Is there a gap in a four-state chain with the moves 02 ↔ 11 and 13 ↔ 22?

Each site of an infinite chain has the states |0⟩, |1⟩, |2⟩, |3⟩, and H = Σhᵢ, where hᵢ acts on 2 consecutive sites as P₁ + 2P₂ + (1/2)P₃, with orthogonal projectors on
P₁: |02⟩ − 3|11⟩
P₂: 3|13⟩ − 2|22⟩
P₃: the span of |12⟩, |23⟩
Bound Δ, the infimum of the positive spectrum over all finite defects and domain walls between zero-energy states.

All bounds are rounded outwards (lower ones down, upper ones up). The percentage width comes from the printed bounds.

The moves conserve the count N(1) + 2N(2) + 3N(3). Up to period 3, the repeating patterns on which no term acts are 0, 3, 01, 03, 001, 003, 031, 032 and 033.

Upper bounds. H maps a finite defect in such patterns only to other shapes and positions of it, and any positive level among these is at least Δ. A search of thousands of defects for low levels gave these examples:
- …000 2 000… and …000 11 000… form a closed class, which stays in place. On it 10H = [[1,−3], [−3,9]]. Here there is 1 zero mode, and the next level is 1.
- …333 1 333… and …333 22 333… form a closed class, which stays in place. On it 26H = [[36,−24], [−24,29]]. Here the lowest level is (65 − √2353)/52 ≤ 0.3172.
- …000 13 000…, …000 22 000… and …000 112 000… form a closed class, which stays in place. On it 130H = [[180,−120,0], [−120,93,−39], [0,−39,182]]. Here the lowest level is at most 0.02383, a root of 260x³ − 910x² + 777x − 18.

On 3 sites, h₁+h₂ splits the strings on which it acts into connected classes:
002 011 (and 3 more with this spectrum): [[1,−3], [−3,9]]/10, eigenvalues 0, 1
012 (and 9 more with this spectrum): 1/2
013 022 112: [[180,−120,0], [−120,93,−39], [0,−39,182]]/130, characteristic polynomial 260x³ − 910x² + 777x − 18, eigenvalues 0.0238, 1.40, 2.08
021 102 111: [[1,0,−3], [0,1,−3], [−3,−3,18]]/10, eigenvalues 0, 1/10, 19/10
023 113 122: [[78,−39,0], [−39,297,−120], [0,−120,145]]/130, characteristic polynomial 520x³ − 2080x² + 1896x − 477, eigenvalues 0.443, 0.733, 2.82
123: 1
130 220 (and 2 more with this spectrum): [[18,−12], [−12,8]]/13, eigenvalues 0, 2
132 213 222: [[18,0,−12], [0,18,−12], [−12,−12,16]]/13, eigenvalues 0, 18/13, 34/13
133 223: [[36,−24], [−24,29]]/26, characteristic polynomial 26x² − 65x + 18, eigenvalues (65 − √2353)/52, (65 + √2353)/52

Lower bounds. Let εₘ be the least nonzero level of m consecutive terms with open ends. Terms more than 1 apart commute, so their products are ≥ 0, and ‖h‖ ≤ 2. Squaring the block and adding its translates, as Knabe did, then gives Δ ≥ (mεₘ − 2)/(m − 1), which no length below makes positive. More flexibly, a semidefinite program makes Σᵢⱼhᵢhⱼ/(m − |i − j|) − γΣhᵢ/m + Y⊗1 − 1⊗Y ≥ 0 on the block, where Y acts on the excited states of m − 1 terms, within each class of strings that they connect. Over all translates Y cancels and only distant products are missing, so H² ≥ γH and Δ ≥ γ.
m | largest matrix | εₘ ≥ | in the class of | unknowns in Y | γ | seconds
2 | 3 | 0.0238 | 013 | 4 | fails (≈ −0.80) | 0.03
3 | 6 | 0.0238 | 0013 | 39 | fails (≈ −0.10) | 0.08
4 | 9 | 0.0238 | 00013 | 257 | 0.0166 | 2
5 | 15 | 0.0238 | 000013 | 1477 | 0.0169 | 8

What mattered at m = 5. Each version of that inequality is limited by a worst block state (uncertified), whose products at distance 0, 1, … add up to about the best γ, in units of its energy. With Y = 0 it has 10, 28, 36, 25, 1% of its energy on successive terms (averaged over degenerate states), whereas Y forces equal shares.
version | % of its energy in the leading parts of h | products by distance | γ
Y = 0 | P₁: 58, P₃: 41, P₂: 1 | 0.807, −0.973, 0.004, ≈0, ≈0 | none
no products beyond distance 1 | P₁: 100 | 1.000, −1.303 | none
full | P₁: 100 | 1.0000, −1.1275, 0.1444, ≈0, ≈0 | 0.0169

So 0.0169 ≤ Δ ≤ 0.02383, a width of 29% of the upper bound.